Bounds on ground-state correlations in the site-dependent Hubbard model on the honeycomb lattice at n = 1

Spin-½ electrons move on an infinite two-dimensional lattice with sites A and B in each cell. Each cell's bonds, with the far end's cell offset in brackets, are A–B, B–A(1,0), B–A(0,1). Each site has three bonds.

  H = −Σ_bonds t T_ij + Σ_sites (U/2) q_i²,

with T_ij = Σ_σ (c†_iσ c_jσ + h.c.) and q_i = n_i − 1. Here t = 1; U = 0 on A; U = 8 on B. There is n = 1 electron per site, and e is the ground-state energy per site. What can be proved about ⟨q(B00)²⟩ and ⟨S(A00)·S(B00)⟩, with S_i the spin at i, and about other local means, in any ground state averaged over the translations and point symmetries of H? Sites are named by position, so B10 is site B of cell (1,0).

Bounds and proved ranges are rounded outwards (lower ends down, upper ends up). Percentages and ratios come from the printed numbers.

Averaging also over spin rotations and the particle–hole symmetry changes none of the means bounded here. The state's expectation values (moments) have the given density, and obey four more kinds of constraint. Minimizing and maximizing a mean over all symmetric moments that do so is a semidefinite program, whose dual certifies the range.

Positivity: ⟨O†O⟩ ≥ 0 for every O on one bond, and for all linear combinations of the following. Operators are taken from windows: those of radius 0 to 5, counted in bonds, around the site B00 hold 1, 4, 10, 19, 31 and 46 sites. The largest supplies c_i; b_i. That of radius 2 supplies S_i; {n_i, n_i²}; c_i c_i; c†_i c_j; c_i c_j; q_i c_j; S_i c_j; c†_i c_j c_j; S_i S_j; S_i c_l. Here a pair i, j is a bond; l is two bonds from i; b_iσ = (2n_i,−σ − 1)c_iσ. Adjoints and all spin components are included. Positivity is also imposed for all O on the sites A00 B00 A01 A10. These involve 764 moments and give e ≥ −0.893.

Energy: a ground state lies below every trial state. Uncorrelated sites, filled at random so as to minimize just the on-site terms, have energy 0. A Hartree–Fock state (local spins up to 0.34, hardly any net spin) gives e ≤ −0.673. Separate strips holding 11/12 of the bonds, in matrix-product states of bond dimension 120, give e ≤ −0.768. So the moments' energy is held below −0.768.

Stationarity: ⟨[H, O]⟩ = 0 for every number-conserving O. A search among O of low degree gave 28 independent equations with no new moments. Examples follow. We write P_ij = c†_i↑ c†_i↓ c_j↓ c_j↑ + h.c., X_ij = Σ_σ (c†_iσ c_jσ + h.c.)(n_i,−σ − ½), Y_ij = Σ_σ (c†_iσ c_jσ + h.c.)(n_i,−σ − n_j,−σ)², S_ij = ½ c†_i σ c_j + h.c. (σ being the Pauli matrices) and R_kij = c†_k↑ c†_k↓ (c_i↓ c_j↑ + c_j↓ c_i↑) + h.c.
O = Σ_σ (n_i,−σ − ½) c†_iσ c_jσ − h.c., with i = B10, j = A10, gives after merging equivalent terms
  −1 + 2⟨q(B10)²⟩ + 2⟨T(A10,B10)⟩ − ⟨q(A10) q(B10)⟩ + 4⟨S(A10)·S(B10)⟩ + 2⟨P(A10,B10)⟩ + 2⟨X(B00,B10)⟩ − ⟨q(B10) T(A10,A11)⟩ + 4⟨S(B10)·S(A10,A11)⟩ + 2⟨R(B10,A10,A11)⟩ = 0.
Without stationarity, the moments found at the lowest and highest ⟨q(B00)²⟩ make it −1.64 and 1.39.
O = Σ_σ (n_i,−σ − ½) c†_iσ c_jσ − h.c., with i = A10, j = B10, gives after merging equivalent terms
  −1 + 2⟨q(A10)²⟩ − 2⟨T(A10,B10)⟩ − ⟨q(A10) q(B10)⟩ + 4⟨S(A10)·S(B10)⟩ + 2⟨P(A10,B10)⟩ + 4⟨Y(A10,B10)⟩ + 2⟨X(A10,A11)⟩ − ⟨q(A10) T(B00,B10)⟩ + 4⟨S(A10)·S(B00,B10)⟩ + 2⟨R(A10,B00,B10)⟩ = 0.
Without stationarity, the moments found at the lowest and highest ⟨q(B00)²⟩ make it −0.50 and 0.48.

Stability: the state is a ground state of H − μN for some chemical potential μ, so ⟨O†[H − μN, O]⟩ ≥ 0. This is imposed for linear combinations of one-site operators from the window of radius 2. Particle–hole symmetry allows μ = 0, so they may add or remove particles. For Hermitian O it is the sum rule ⟨[O, [H, O]]⟩ ≥ 0:
  O = q(B00) gives 3⟨T(A00,B00)⟩ ≥ 0.

The table has the proved ranges as constraints are added, and then as some are weakened again.
constraints | ⟨q(B00)²⟩ | ⟨S(A00)·S(B00)⟩ | seconds
single bonds and energy | 0.018 to 0.805 | −0.737 to 0.011 | <0.1
positivity and energy | 0.092 to 0.390 | −0.317 to −0.023 | 9
+ stationarity | 0.180 to 0.295 | −0.293 to −0.028 | 9
+ stability | 0.180 to 0.240 | −0.293 to −0.029 | 9
all four, with the mean-field ceiling −0.673 | 0.162 to 0.240 | −0.313 to 0.007 | 7
no energy ceiling | 0.154 to 0.240 | −0.316 to 0.016 | 7
no energy ceiling and no stability | 0.000 to 1.000 | −0.331 to 0.250 | 5
For ⟨q(B00)²⟩, stationarity narrows the range by 61%, and stability then narrows it by 48%. With no ceiling it is 1.4 times as wide, and there stability cuts 91% of the range. For ⟨S(A00)·S(B00)⟩, stationarity narrows the range by 10%. With no ceiling it is 1.3 times as wide, and there stability cuts 43% of the range.

With all constraints, the proved ranges are these, beside uncertified values.
mean | bonds apart | proved range | best trial state | mean field
⟨q(B00)²⟩ | 0 | 0.180 to 0.240 | 0.205 | 0.274
⟨q(A00)²⟩ | 0 | 0.207 to 0.694 | 0.412 | 0.275
⟨T(A00,B00)⟩ | 1 | 0.753 to 0.907 | 0.786 | 0.815
⟨S(A00)·S(B00)⟩ | 1 | −0.293 to −0.029 | −0.151 | −0.175
⟨S(B00)·S(B01)⟩ | 2 | −0.160 to 0.163 | 0.012 | 0.113
⟨S(A00)·S(A01)⟩ | 2 | −0.174 to 0.163 | 0.027 | 0.113
⟨q(A00) q(B00)⟩ | 1 | −0.118 to 0.001 | −0.056 | −0.083
⟨q(B00) q(B01)⟩ | 2 | −0.042 to 0.053 | −0.002 | −0.002
⟨q(A00) q(A01)⟩ | 2 | −0.264 to 0.407 | −0.030 | −0.002
⟨P(A00,B00)⟩ | 1 | 0.015 to 0.105 | 0.056 | 0.083

The sign of the spin correlation is antiferromagnetic for ⟨S(A00)·S(B00)⟩, and left open for ⟨S(B00)·S(B01)⟩ and ⟨S(A00)·S(A01)⟩. The ranges exclude the mean-field value of ⟨q(B00)²⟩. The energy itself is known to 16% of the 0.768 gained over the uncorrelated sites: −0.893 ≤ e ≤ −0.768.